Band bottom of a hexagonal array of quantum dots with plane group p6

A particle in the infinite continuum has H = −∇²/(4π²) + V. The cell is spanned by two unit vectors 120° apart. With centres in fractional coordinates, V = −1.5 in discs of radius 0.11 centred at (7/60, 2/3), (1/3, 0.45), (0.45, 7/60), (0.55, 53/60), (2/3, 0.55) and (53/60, 1/3); and V = 0 elsewhere. Bound its least energy E₀.

Bounds are rounded outwards (lower ones down, upper ones up), and each term in a sum's upper bound is rounded up. Percentage widths come from the printed numbers.

The discs fill f = 6×π×0.11²/(√3/2) ≈ 0.263364 of the cell. So ⟨V⟩ ≈ −0.395046, its variance is σ² ≈ 0.4365, and −1.5 ≤ E₀ ≤ −0.3950. Wave vectors are listed in the reciprocal basis, so exp(2πi G·r) is periodic for integers G = (h, j), and |G|² = (4/3)[h² + hj + j²]. The ground state is periodic, and every wave but the constant has kinetic energy t = |G|² ≥ 4/3. Temple's bound is ⟨V⟩ − σ²/(4/3 − 1.5 − ⟨V⟩) ≥ −2.31, no better than min V. Capping all those t at 4/3 lowers H to 4/3 + V minus 4/3 times the projector on the constant. So E is a lower bound if 4/3 + V − E is positive, with harmonic mean at least 4/3. At E = −0.8139 that mean is 1/(0.263364/(4/3 − 0.6861) + 0.736636/(4/3 + 0.8139)) ≈ 1.33339.

The Fourier coefficients are V(G) = V f F S, where F = 2J₁(x)/x at x = 2π|G| × radius, and S is the mean of exp(−2πi G·r) over the centres. Let w sum |V(G)|² over a set of equivalent G, so that by Parseval the w total σ². Off the constant, H ≥ t − 1.5, so by the Schur complement any E below −1/6 with Σ w/(t − 1.5 − E) ≤ ⟨V⟩ − E is a lower bound. Try E = −0.5527, with F and w calculated from unrounded values:

G | count | t | x | F | S | w | w/(t − 0.9473) ≤
(1, 0) | 6 | 4/3 | 0.80 | 0.922 | −0.236 | 0.04437 | 0.11494
(1, 1) | 6 | 4 | 1.38 | 0.779 | −0.166 | 0.01566 | 0.00513
(2, 0) | 6 | 16/3 | 1.60 | 0.714 | 0.138 | 0.00906 | 0.00207
(1, 2) | 6 | 28/3 | 2.11 | 0.537 | −0.418 | 0.04715 | 0.00563
(2, 1) | 6 | 28/3 | 2.11 | 0.537 | 0.849 | 0.1947 | 0.02322
(3, 0) | 6 | 12 | 2.39 | 0.436 | −0.059 | 0.000608 | 0.00006
(2, 2) | 6 | 16 | 2.76 | 0.305 | −0.386 | 0.0130 | 0.00087
(1, 3) | 6 | 52/3 | 2.88 | 0.266 | 0.215 | 0.00308 | 0.00019
(3, 1) | 6 | 52/3 | 2.88 | 0.266 | −0.312 | 0.00645 | 0.00040

The remaining 0.10242, or 23% of σ², has t ≥ 64/3 and adds at most 0.00503. The total, 0.15754, is under ⟨V⟩ − E ≥ 0.15765, so E₀ ≥ −0.5527, which beats −0.8139.

In real space, cut out a disc of radius 0.148 around each dot, with a free (Neumann) wall, which can only lower the energy. These don't overlap, and H ≥ 0 between them. At E = −0.8504 the radial solution J₀(qr) has q ≈ 5.064, no node, and u′/u ≈ −1.468 at r = 0.11. The outer solution, with decay rate 5.794 and no slope at the wall, has the lower value −1.469 there. Joined, they make a positive u with Hu ≥ Eu, so E₀ ≥ −0.8504, which is no better than −0.5527.

Now keep all waves below t = Λ, and write [g] for a function's matrix in them. Schur's bound subtracts ([V²] − [V]²)/(Λ − 1.5 − E) from [V]. Capping the kinetic energy at Λ replaces [V] by [1/(Λ + V − E)]⁻¹ − Λ + E, since a positive g is at least [1/g]⁻¹. Either way, E is a lower bound if t plus that matrix has no eigenvalue below E.

waves | Λ | Ritz (upper) | Schur | capped | width/(⟨V⟩ − E₀) | time
1 | 4/3 | −0.39 | −0.96 | −0.82 | 635% | 5 ms
7 | 4 | −0.42 | −0.57 | −0.55 | 192% | 4 ms
19 | 28/3 | −0.428 | −0.480 | −0.477 | 72% | 4 ms
73 | 28 | −0.4616 | −0.4660 | −0.4659 | 6.4% | 13 ms
199 | 76 | −0.46255 | −0.46344 | −0.46343 | 1.3% | 63 ms
595 | 676/3 | −0.46272 | −0.46292 | −0.46292 | 0.30% | 0.8 s

So −0.46292 ≤ E₀ ≤ −0.46272. The table's percentages take ⟨V⟩ − E₀ as 0.067674. From 73 waves on, the width falls about as Λ^−1.5. The Ritz state has kinetic energy 0.067, and 35% of its weight in the discs, which fill 26%.

Second-order perturbation theory has Σw/t ≈ 0.03328 + 0.00392 + 0.00170 + 0.00505 + 0.02086 + 0.00005 + 0.00081 + 0.00018 + 0.00037, plus at most 0.00481. Its energy, in [−0.4661, −0.4612], isn't placed on either side of E₀ by these bounds.

At other strengths:

V scaled by | ⟨V⟩ | capped, one wave | E₀ from 199 waves
−1 | 0.3950 | 0.2000 | [0.32943, 0.33001]
0.25 | −0.0988 | −0.1220 | [−0.10303, −0.10297]
1 | −0.3950 | −0.8139 | [−0.46343, −0.46255]
4 | −1.5802 | −5.0814 | [−2.621, −2.604]